Certified bond orders and spin correlations of a C₁₂H₁₂ non-Kekulé diradical with one square in the Hubbard model

The molecule is C₁₂H₁₂, with the SMILES [CH2]C(=C)C=C(C=C)C1=CC([CH2])=C1. Its 12 carbons, numbered in that order, have one π orbital each, and the 12 bonds are 1–2–3, 4–5–6–7, 8–9–10–11, 2–4, 5–8, 8–12 and 10–12. The Hamiltonian is H = −t Σ hᵢⱼ + U Σ nᵢ↑nᵢ↓, where hᵢⱼ = Σσ (c†ᵢσ cⱼσ + h.c.) hops along a bond. Here t = 1 and U = 3, so energies are in units of t.

Consider the lowest state of this finite lattice model with 12 π electrons and total spin S = Sᶻ = 0, or the equal mixture if there are several. We bound its expectation values of 12 local operators X, such as h₆₇, n₁↑n₁↓ and S₆·S₇. A bond's order is ⟨hᵢⱼ⟩/2.

Bounds are rounded outwards (lower ones down, upper ones up, after a tiny safety margin that can shift even round values). Ratios and percentages come from the printed numbers.

The Hückel levels are ±2.346, ±1.886, ±1.465, ±0.803, ±0.384 and 0 (twice), so 12 free electrons leave an open shell, with two in the two orbitals at 0. A Lanczos vector of spin 0 over 853,776 determinants shows that the lowest singlet has ⟨H⟩ ≤ −7.6568, against −6.7342 for the best determinant found, a correlation energy of 0.9226. So that singlet's ⟨X⟩ lies between the least and greatest values over all moments that obey its ceiling on ⟨H⟩, make ⟨A†B⟩ a positive semidefinite matrix, and have ⟨A†Z⟩ = 0 for Z = Σnᵢ − 12 and the total Sᶻ and S⁺. They are also invariant under spin rotations, particle–hole conjugation and the four permutations of the atoms that preserve H. A and B run over 1, cᵢσ, nᵢ, nᵢ↑nᵢ↓, cᵢ↑cᵢ↓ and the spins Sᵢ and the families below, together with adjoints, spin-rotated images and i ↔ j.

level | added | moments | ⟨H⟩ ≥ | room under the ceiling | room/correlation energy | seconds for all X
1 | nᵢ↓cᵢ↑ on the 12 atoms | 290 | −8.6599 | 1.0031 | 109% | 2.1
2 | Sᶻᵢcⱼ↑ + S⁻ᵢcⱼ↓ on the 12 bonds | 508 | −8.0526 | 0.3958 | 43% | 4.4
3 | Sᶻᵢcₖ↑ + S⁻ᵢcₖ↓ on the 14 pairs i, k two bonds apart; c†ⱼ↓cᵢ↑cᵢ↓ on the 12 bonds; nᵢcⱼ↑ on the 12 bonds | 1914 | −7.7806 | 0.1238 | 13% | 72
4 | stationarity conditions, ⟨[H, A†B]⟩ = 0, true of any eigenstate, for A and B of the form cᵢ↑ or nᵢ↓cᵢ↑ | 1914 | −7.7697 | 0.1129 | 12% | 87

Each end of each interval on ⟨X⟩ has its own verified certificate.

X | level 1 | level 2 | level 3 | level 4 | symmetry-averaged trial state
h₁₂ | [0.19, 1.42] | [0.53, 1.37] | [0.762, 1.264] | [0.893, 1.151] | 1.075
h₂₄ | [−0.44, 1.84] | [0.05, 1.58] | [0.388, 1.289] | [0.528, 1.090] | 0.794
h₄₅ | [−0.36, 1.93] | [0.30, 1.76] | [0.706, 1.566] | [0.850, 1.423] | 1.232
h₅₆ | [−0.44, 1.84] | [0.00, 1.55] | [0.316, 1.228] | [0.489, 1.031] | 0.745
h₆₇ | [−0.18, 2.01] | [0.51, 1.94] | [0.960, 1.796] | [1.164, 1.570] | 1.477
h₉,₁₀ | [−0.06, 1.36] | [0.20, 1.18] | [0.428, 1.004] | [0.540, 0.871] | 0.701
h₆₇ − h₉,₁₀ | [−1.11, 1.78] | [−0.32, 1.48] | [0.166, 1.190] | [0.429, 0.961] | 0.776
n₁↑n₁↓ | [0.00, 0.24] | [0.014, 0.161] | [0.035, 0.123] | [0.059, 0.094] | 0.075
n₂↑n₂↓ | [0.01, 0.41] | [0.05, 0.28] | [0.091, 0.218] | [0.138, 0.177] | 0.153
S₁·S₃ | [−0.75, 0.75] | [−0.63, 0.73] | [−0.224, 0.217] | [−0.195, 0.196] | 0.180
S₅·S₆ | [−0.72, 0.72] | [−0.52, 0.16] | [−0.341, 0.043] | [−0.282, 0.010] | −0.124
S₆·S₇ | [−0.75, 0.75] | [−0.70, −0.07] | [−0.625, −0.303] | [−0.552, −0.349] | −0.504

Level 3 proves that bond 6–7 has a higher order than 9–10. No level proves that the spins on atoms 1 and 3 are ferromagnetically correlated, as in the trial state. Subtracting level 4's intervals of h₆₇ and h₉,₁₀ would give [0.293, 1.030], 1.39 times as wide as bounding the difference itself. Stationarity narrows the intervals by 11% for S₁·S₃ up to 69% for n₂↑n₂↓.

A worse trial state raises the ceiling. At level 3 the interval for h₉,₁₀ then grows like this:

ceiling raised by | room | interval | width/√room
0 | 0.1238 | [0.428, 1.004] | 1.6
0.1 | 0.2238 | [0.321, 1.085] | 1.6
0.4 | 0.5238 | [0.105, 1.229] | 1.6
2 | 2.1238 | [−0.515, 1.415] | 1.3

From the first row to the third, the width goes as the room to the power 0.46, near the ½ expected if the least energy at fixed ⟨X⟩ is quadratic in ⟨X⟩.